Lowest energy at 5/2 flux quanta per cell in a hexagonal lattice with plane group p31m

A spinless charge in the infinite plane has H = (−i∇ − A)² + V, with

V = −0.1 C₁ − 0.05 C₂ + 0.05 C₃
C₁ = cos x + cos y + cos(x − y)
C₂ = sin(2x − y) − sin(x − 2y) − sin(x + y)
C₃ = cos 3x + cos 3y + cos(3x − 3y)

The coordinates are the phases bᵢ·r of the cell's reciprocal basis, so ∇² = ∂x² + ∂x∂y + ∂y², with energies in units of ħ²b₁²/2m. Reciprocal vectors G = (h, j) have integer entries, and |G|² = h² + hj + j². Lengths are in units of 1/b₁. The field B = curl A is uniform, and B times the cell's area is 2π × 5/2. Bound the bottom E₀ of the spectrum.

Bounds are rounded outwards (lower ones down, upper ones up) unless marked ≈, and the factors exp(−X/2) and √(1 − exp(−X)) below are rounded up. Percentages come from the printed numbers.

The cell's area is 4π²/√0.75, so B ≈ 0.3445806, and without V the Landau levels are (2n + 1)B. Term by term V ≥ −(0.1×3 + 0.05×3 + 0.05×3) = −0.6, and subdividing the cell proves V ≥ v = −0.297. Hence E₀ ≥ B + v ≥ 0.0475. By the diamagnetic inequality, E₀ is also at least its value with no field, which plane waves put above −0.0181. To mix the two, let K = (−i∇ − A)² ≥ B and write H = 0.8K + (0.2K + V). The bracket is at least the bottom of −0.2∇² + V, which plane waves put above −0.0921. So E₀ ≥ 0.8B − 0.0921 ≥ 0.1835, better than either.

Let P project on the lowest Landau level. It turns a wave exp(iG·r) into exp(−X/2) times a unitary, with X = |G|²/2B. These are the waves of V and V²:

wave | G² | sum of coefficients' sizes ≤ | X | exp(−X/2) ≤
C₁ | 1 | 3 | 1.451 | 0.485
C₂ | 3 | 3 | 4.35 | 0.114
C₃ | 9 | 3 | 13.1 | 0.002
C₄ = cos(2x − y) + cos(x − 2y) + cos(x + y) | 3 | 3 | 4.35 | 0.114
C₆ = cos(3x − 2y) + cos(3x − y) + cos(2x − 3y) + cos(2x + y) + cos(x − 3y) + cos(x + 2y) | 7 | 6 | 10.2 | 0.007
C₇ = sin(3x − 2y) + sin(3x − y) − sin(2x − 3y) − sin(2x + y) − sin(x − 3y) − sin(x + 2y) | 7 | 6 | 10.2 | 0.007
C₈ = cos(4x − 2y) + cos(2x − 4y) + cos(2x + 2y) | 12 | 3 | 17.4 | 0.001
C₉ = sin(4x − 2y) − sin(2x − 4y) − sin(2x + 2y) | 12 | 3 | 17.4 | 0.001
C₁₀ = cos(4x − 3y) + cos(4x − y) + cos(3x − 4y) + cos(3x + y) + cos(x − 4y) + cos(x + 3y) | 13 | 6 | 18.9 | 0.001
C₁₁ = cos 4x + cos 4y + cos(4x − 4y) | 16 | 3 | 23.2 | 0.001
C₁₂ = sin(5x − 4y) + sin(5x − y) − sin(4x − 5y) − sin(4x + y) − sin(x − 5y) − sin(x + 4y) | 21 | 6 | 30.5 | 0.001
C₁₃ = cos(6x − 3y) + cos(3x − 6y) + cos(3x + 3y) | 27 | 3 | 39.2 | 0.001
C₁₄ = cos 6x + cos 6y + cos(6x − 6y) | 36 | 3 | 52.2 | 0.001

So ‖PVP‖ ≤ 0.3×0.485 + 0.15×0.114 + 0.15×0.002 = 0.1629. Each wave leaks out of the level with amplitude √(1 − exp(−X)), so the squared coupling to higher levels is at most (0.3×0.876 + 0.15×0.994 + 0.15×1)² ≤ 0.3158. It's also at most ‖PV²P‖, and
V² = 0.0225 + 0.01 C₁ − 0.005 C₂ + 0.005 C₃ + 0.0075 C₄ − 0.005 C₆ + 0.005 C₇ − 0.00125 C₈ + 0.005 C₉ − 0.005 C₁₀ − 0.005 C₁₁ − 0.0025 C₁₂ + 0.0025 C₁₃ + 0.00125 C₁₄
makes that at most 0.0225 + 0.03×0.485 + 0.015×0.114 + 0.015×0.002 + 0.0225×0.114 + 0.03×0.007 + 0.03×0.007 + 0.00375×0.001 + 0.015×0.001 + 0.03×0.001 + 0.015×0.001 + 0.015×0.001 + 0.0075×0.001 + 0.00375×0.001 ≤ 0.0419. The two blocks of H are at least B − 0.1629 ≥ 0.18168 and 3B + v ≥ 0.73674. The 2×2 matrix with that diagonal and squared coupling 0.0419 gives E₀ ≥ 0.1143, which is no improvement. From above, the level's Gaussian state damps each wave by exp(−X). Centred at (0, 0)π, where C₁ ≈ 3.00, C₂ ≈ 0 and C₃ ≈ 3.00, it gives E₀ ≤ 0.2743.

The unitaries for (1, 0) and (0, 1) commute up to exp(±2πi × 2/5), so they reduce to 5×5 clock and shift matrices, times phases exp(iθ₁) and exp(iθ₂). Now let P keep N levels. At each θ, Ritz's method gives an upper bound. Any E < (2N + 1)B + v is a lower one if no eigenvalue falls below it on subtracting [PV²P − (PVP)²]/[(2N + 1)B + v − E] (Schur). The best state's energy is stationary in θ, so a grid of half-spacing δ misses it by at most ½Σ|V(G)|(|h| + |j|)²δ² ≈ 2.20δ², an allowance that the lower bounds include.

N | (2N + 1)B + v | E₀ ≥ | E₀ ≤ | width/(B − E₀) | allowance for θ | time
1 | 0.74 | 0.2200 | 0.2664 | 48% | 0.00030 | 1.3 s
2 | 1.43 | 0.2425 | 0.2579 | 16% | 0.00030 | 1.3 s
4 | 2.80 | 0.2475 | 0.2501 | 2.7% | 3.3×10⁻⁵ | 3.1 s
8 | 5.56 | 0.24858 | 0.24933 | 0.78% | 3.7×10⁻⁶ | 13 s
20 | 13.83 | 0.248847 | 0.248864 | 0.018% | 3.7×10⁻⁶ | 50 s

So 0.248847 ≤ E₀ ≤ 0.248864, and the lattice lowers the energy by between 0.095716 and 0.095734. The lowest level's upper bound alone finds 82% of the proved 0.095716. At other fields:

flux quanta | B | E₀ | B − E₀
0 | 0 | [−0.0181, −0.0180] | [0.0180, 0.0181]
2 | 0.27566 | [0.1893, 0.1896] | [0.0860, 0.0864]
5/2 | 0.3445806 | [0.248847, 0.248864] | [0.095716, 0.095734]
6 | 0.82699 | [0.6547, 0.6550] | [0.1719, 0.1723]